Two electrons in a plane and a fixed charge of −2 in a trap, odd under reflection: a moment bootstrap for the energy, and which identities to add

Electrons 1 and 2 move in the xy plane around a fixed centre of charge −2. Their distances from it are a and b, and from each other u, and ∇ acts on the coordinates of both. A harmonic trap of frequency 0.08 pulls both towards the centre. E is the lowest level with orbital angular momentum 0 whose spatial wave function is odd under y → −y. In atomic units
  H = −∇²/2 + V, with V = 2/a + 2/b + 1/u + 2a²/625 + 2b²/625.
A large variational calculation gives E ≈ 1.1388790 (computed). The task is to prove a lower bound without a basis set.

Use Hylleraas's coordinates s = a + b, t = a − b and u. Let p = ab, and let c = (a² + b² − u²)/(2ab) be the cosine of the angle at the centre. So V = 1/u + 2s/p + s²/625 + t²/625, and the configurations are |t| ≤ u ≤ s. The Cartesian coordinates x₁, y₁, x₂, y₂ are measured from the centre. The lowest state is unique and has no nodes beyond those that its symmetry forces, so it is χ times a function of s, t and u that is even in t, where χ = x₁y₂ − y₁x₂. As ∇²χ = 0, ∇²(χf) = χΔf, where Δf = ∇²f + 2∇χ·∇f/χ. Then
  |∇s|² = 2, |∇t|² = 2, |∇u|² = 2, ∇s·∇t = 0, ∇s·∇u = s(1 − c)/u, ∇t·∇u = t(1 + c)/u, Δs = 3s/p, Δt = −3t/p, Δu = 6/u.

Let ψ be the lowest state, ⟨X⟩ the mean of X with weight |ψ|², and g = ∇ ln(ψ/χ). For any function f, ⟨f(H − E)⟩ = 0, which after integrating by parts reads
  ⟨f|g|²/2 + f(V − E) − Δf/4⟩ = 0.
For any vector field Y, integrating by parts gives
  ⟨Y·g + div Y/2⟩ = 0,
where div includes the weight |χ|², so that div(h∇v) = ∇h·∇v + hΔv. Here Y and ∇f must stay bounded near the charges, have no jumps, and grow at most like a power, so that no boundary term is left. The bootstrap keeps a few of these identities, forgets that they come from a wave function, and allows any probability distribution of the configuration and of g that satisfies them. The bound is the lowest energy of any allowed distribution. An identity that this distribution already satisfies can't improve it alone. One that it violates may not either, if other distributions tie with it. To prove a bound, add the identities with multipliers, so that f and Y become sums, and κ multiplies the virial theorem, ⟨|g|²/2 − V′/2⟩ = 0, where V′ is the derivative of V with respect to a dilation, which multiplies each term by its degree in length. Completing the square in g gives
  ⟨f(V − E) − κV′/2 − Δf/4 + div Y/2 − |Y|²/(2(f + κ))⟩ ≤ 0, provided that f ≥ 0 and f + κ ≥ 0.
So if the function in these brackets is nowhere negative with E₀ in place of E, then (E − E₀)⟨f⟩ ≥ 0, and E ≥ E₀. “Proved” means that this was verified rigorously for all configurations by Bernstein subdivision. Proved bounds are rounded down, and the gaps and their percentages come from the bounds and E as printed. Limits are for ε → 0⁺, and a vanishing probability can still add to a mean that is large there. The distributions are rounded, so they meet even the kept identities only to within about 3% of their terms.

Each round scans a list of 25 simple identities for single additions, taking each f with its matching Y. It also looks for groups, by adding all the identities up to some degree and, if they gain, dropping the least useful in turn. It sets aside additions that gain too little, are numerically doubtful, or would bring more than 8 new identities or 20 in all. Of the rest it keeps the one with the largest estimate of ln(old gap/new gap)/(n + 1), even if another has a better bound. Here n is the number of identities added, and the gap is to the computed E. Any other additions shown are picked afterwards, and only if their bounds are worse and don't nearly tie. The tests on the distributions also come afterwards, and play no part in the choice.

Start with (1) and (2):
  (1) f = 1: ⟨|g|²⟩/2 + ⟨1/u⟩ + 2⟨s/p⟩ + ⟨s²⟩/625 + ⟨t²⟩/625 − E = 0.
  (2) Y = ∇s: ⟨∇s·g⟩ + 3⟨s/p⟩/2 = 0.
With f = 1 and Y = 0.2∇s, E ≥ 0.999 is proved, which leaves a gap of 0.14 to the computed E.
The allowed distribution with the lowest energy is about this one (computed), which no wave function has:
  probability 1 at s = 14.7, t = 0, u = 14.7 (in line on opposite sides of the centre), with g = −0.2∇s

Round 1. Some of the candidate identities, tested on this distribution with E = 0.999:
  (3) Y = s∇s: ⟨s∇s·g⟩ + 1 + 3⟨s²/p⟩/2 = 0.
    Here the left side is −5.88 + 1.00 + 6.00 ≈ 1.12.
  (4) Y = u∇u: ⟨u∇u·g⟩ + 4 = 0.
    Here the left side is −5.88 + 4.00 ≈ −1.88.
  (5) Y = ∇u: ⟨∇u·g⟩ + 3⟨1/u⟩ = 0.
    Here the left side is −0.400 + 0.204 ≈ −0.196.
  (6) Y = t∇t: ⟨t∇t·g⟩ + 1 − 3⟨t²/p⟩/2 = 0.
    Here the left side is 0 + 1.00 + 0 ≈ 1.00.
  (7) f = s: ⟨s|g|²⟩/2 + ⟨s/u⟩ − 3⟨s/p⟩/4 + 2⟨s²/p⟩ + ⟨s³⟩/625 + ⟨st²⟩/625 − E⟨s⟩ = 0.
    Here the left side is 0.6 + 1.0 − 0.2 + 8.0 + 5.1 + 0 − 14.7 ≈ −0.2.
  (8) The virial theorem, from ⟨[H, G]⟩ = 0 for the generator G of dilations: ⟨|g|²⟩/2 + ⟨1/u⟩/2 + ⟨s/p⟩ − ⟨s²⟩/625 − ⟨t²⟩/625 = 0.
    Here the left side is 0.040 + 0.034 + 0.272 − 0.346 + 0 ≈ 0.000.
Adding identities to those kept so far would give (computed):
  (3): E ≥ 1.040
  (4): E ≥ 1.012
  (3), (5), (6) and (7): E ≥ 1.128
  (8): no gain (meaning under about 1% of what is left to gain)
Keep (3), (5), (6) and (7). Leaving one of them out would give, for example (computed):
  (3), (5) and (6) alone: E ≥ 1.100
  (5), (6) and (7) alone: E ≥ 1.068
With f = 1 + 0.027s and Y = (0.08s − 0.793)∇s + 0.079t∇t − 0.16∇u, E ≥ 1.1282 is proved, which leaves a gap of 0.011.
The allowed distribution with the lowest energy is about this one (computed), which no wave function has:
  probability 0.71 at s = 17, t = 3.4, u = 12.6 (94° apart as seen from the centre), with g = −0.389∇s − 0.184∇t + 0.11∇u
  probability 0.29 at s = 11.3, t = 0, u = 11.3 (in line on opposite sides of the centre), with g = −0.0851∇s + 0.123∇u

Round 2. Some of the candidate identities, tested on this distribution with E = 1.1282:
  (9) Y = u∇s: ⟨u∇s·g⟩ + ⟨s(1 − c)/u⟩/2 + 3⟨su/p⟩/2 = 0.
    Here the left side is −5.30 + 0.80 + 5.03 ≈ 0.53.
  (4) as above.
    Here the left side is −3.18 + 4.00 ≈ 0.82.
  (8) as above.
    Here the left side is 0.093 + 0.041 + 0.277 − 0.388 − 0.013 ≈ 0.010.
  (10) f = su: ⟨su|g|²⟩/2 + ⟨s(c − 4)/u⟩/2 + ⟨s⟩ − 3⟨su/p⟩/4 + 2⟨s²u/p⟩ + ⟨s³u⟩/625 + ⟨st²u⟩/625 − E⟨su⟩ = 0.
    Here the left side is 20 − 3 + 15 − 3 + 101 + 78 + 3 − 213 ≈ −2.
  (11) Y = su∇s: ⟨su∇s·g⟩ + ⟨s²(1 − c)/u⟩/2 + ⟨u⟩ + 3⟨s²u/p⟩/2 = 0.
    Here the left side is −91.6 + 11.9 + 12.2 + 75.6 ≈ 8.1.
  (12) f = u: ⟨u|g|²⟩/2 − 3⟨1/u⟩/2 + 1 + 2⟨su/p⟩ + ⟨s²u⟩/625 + ⟨t²u⟩/625 − E⟨u⟩ = 0.
    Here the left side is 1.2 − 0.1 + 1.0 + 6.7 + 4.8 + 0.2 − 13.8 ≈ 0.0.
Adding identities to those kept so far would give (computed):
  (9): E ≥ 1.1303
  (4): E ≥ 1.1303
  (8): no gain
  (10) and (11): E ≥ 1.1321
  (9) and (12): E ≥ 1.1316
Keep (10) and (11). Leaving one of them out would give, for example (computed):
  (11) alone: E ≥ 1.1306
  (10) alone: no gain
With f = 1 + 0.018s + 0.0008su and Y = (−0.718 + 0.064s + 0.001su)∇s + 0.08t∇t − 0.18∇u, E ≥ 1.1318 is proved, which leaves a gap of 0.0071.
The allowed distribution with the lowest energy is about this one (computed), which no wave function has:
  probability 0.65 at s = 17.3, t = 3.6, u = 14 (106° apart as seen from the centre), with g = −0.419∇s − 0.191∇t + 0.12∇u
  probability 0.2 at s = 12.3, t = 0, u = 9.2 (97° apart as seen from the centre), with g = −0.139∇s + 0.137∇u
  probability 0.15 at s = 11, t = 0, u = 9 (110° apart as seen from the centre), with g = −0.0666∇s + 0.141∇u

Round 3. Some of the candidate identities, tested on this distribution with E = 1.1318:
  (12) as above.
    Here the left side is 1.3 − 0.1 + 1.0 + 6.6 + 5.1 + 0.2 − 13.9 ≈ 0.2.
  (9) as above.
    Here the left side is −5.90 + 0.79 + 4.93 ≈ −0.18.
  (8) as above.
    Here the left side is 0.096 + 0.042 + 0.277 − 0.389 − 0.013 ≈ 0.013.
  (13) Y = t²∇s: ⟨t²∇s·g⟩ + 3⟨st²/p⟩/2 = 0.
    Here the left side is −5.46 + 3.05 ≈ −2.41.
Adding identities to those kept so far would give (computed):
  (9) and (12): E ≥ 1.1334
  (8): E ≥ 1.1323
  (13): E ≥ 1.1341
Keep (13). With f = 1 + 0.006s + 0.0007su and Y = (−0.635 + 0.058s + 0.0007su − 0.0016t²)∇s + 0.0704t∇t − 0.15∇u, E ≥ 1.1339 is proved, which leaves a gap of 0.0050.
The allowed distribution with the lowest energy is about this one (computed), which no wave function has:
  probability 0.54 at s = 15.4, t = 3.7, u = 11.9 (98° apart as seen from the centre), with g = −0.299∇s − 0.213∇t + 0.123∇u
  probability 0.24 at s = 19.1, t = 0, u = 15.4 (107° apart as seen from the centre), with g = −0.514∇s + 0.11∇u
  probability 0.22 at s = 11.3, t = 0, u = 9.4 (113° apart as seen from the centre), with g = −0.083∇s + 0.131∇u

Round 4. Some of the candidate identities, tested on this distribution with E = 1.1339:
  (8) as above.
    Here the left side is 0.094 + 0.042 + 0.277 − 0.390 − 0.012 ≈ 0.011.
  (14) Y = s∇u: ⟨s∇u·g⟩ + ⟨s(7 − c)/u⟩/2 = 0.
    Here the left side is −4.59 + 4.56 ≈ −0.03.
  (15) f = s²: ⟨s²|g|²⟩/2 − 1 + ⟨s²/u⟩ − 3⟨s²/p⟩/2 + 2⟨s³/p⟩ + ⟨s⁴⟩/625 + ⟨s²t²⟩/625 − E⟨s²⟩ = 0.
    Here the left side is 28 − 1 + 19 − 6 + 127 + 105 + 3 − 276 ≈ −1.
  (16) Y = s²∇s: ⟨s²∇s·g⟩ + 2⟨s⟩ + 3⟨s³/p⟩/2 = 0.
    Here the left side is −126 + 31 + 95 ≈ 0.
  (4) as above.
    Here the left side is −3.62 + 4.00 ≈ 0.38.
Adding identities to those kept so far would give (computed):
  (8): E ≥ 1.1342
  (14): no gain
  (15) and (16): E ≥ 1.1342
  (4): E ≥ 1.1350
Keep (4). With f = 1 + 0.0041s + 0.0008su and Y = (−0.6227 + 0.06s + 0.00047su − 0.0015t²)∇s + 0.0698t∇t + (0.004u − 0.204)∇u, E ≥ 1.1349 is proved, which leaves a gap of 0.0040.
One more round was tried, but did not end in a better proved bound.

With 10 identities, the gap is 2.8% of the first one.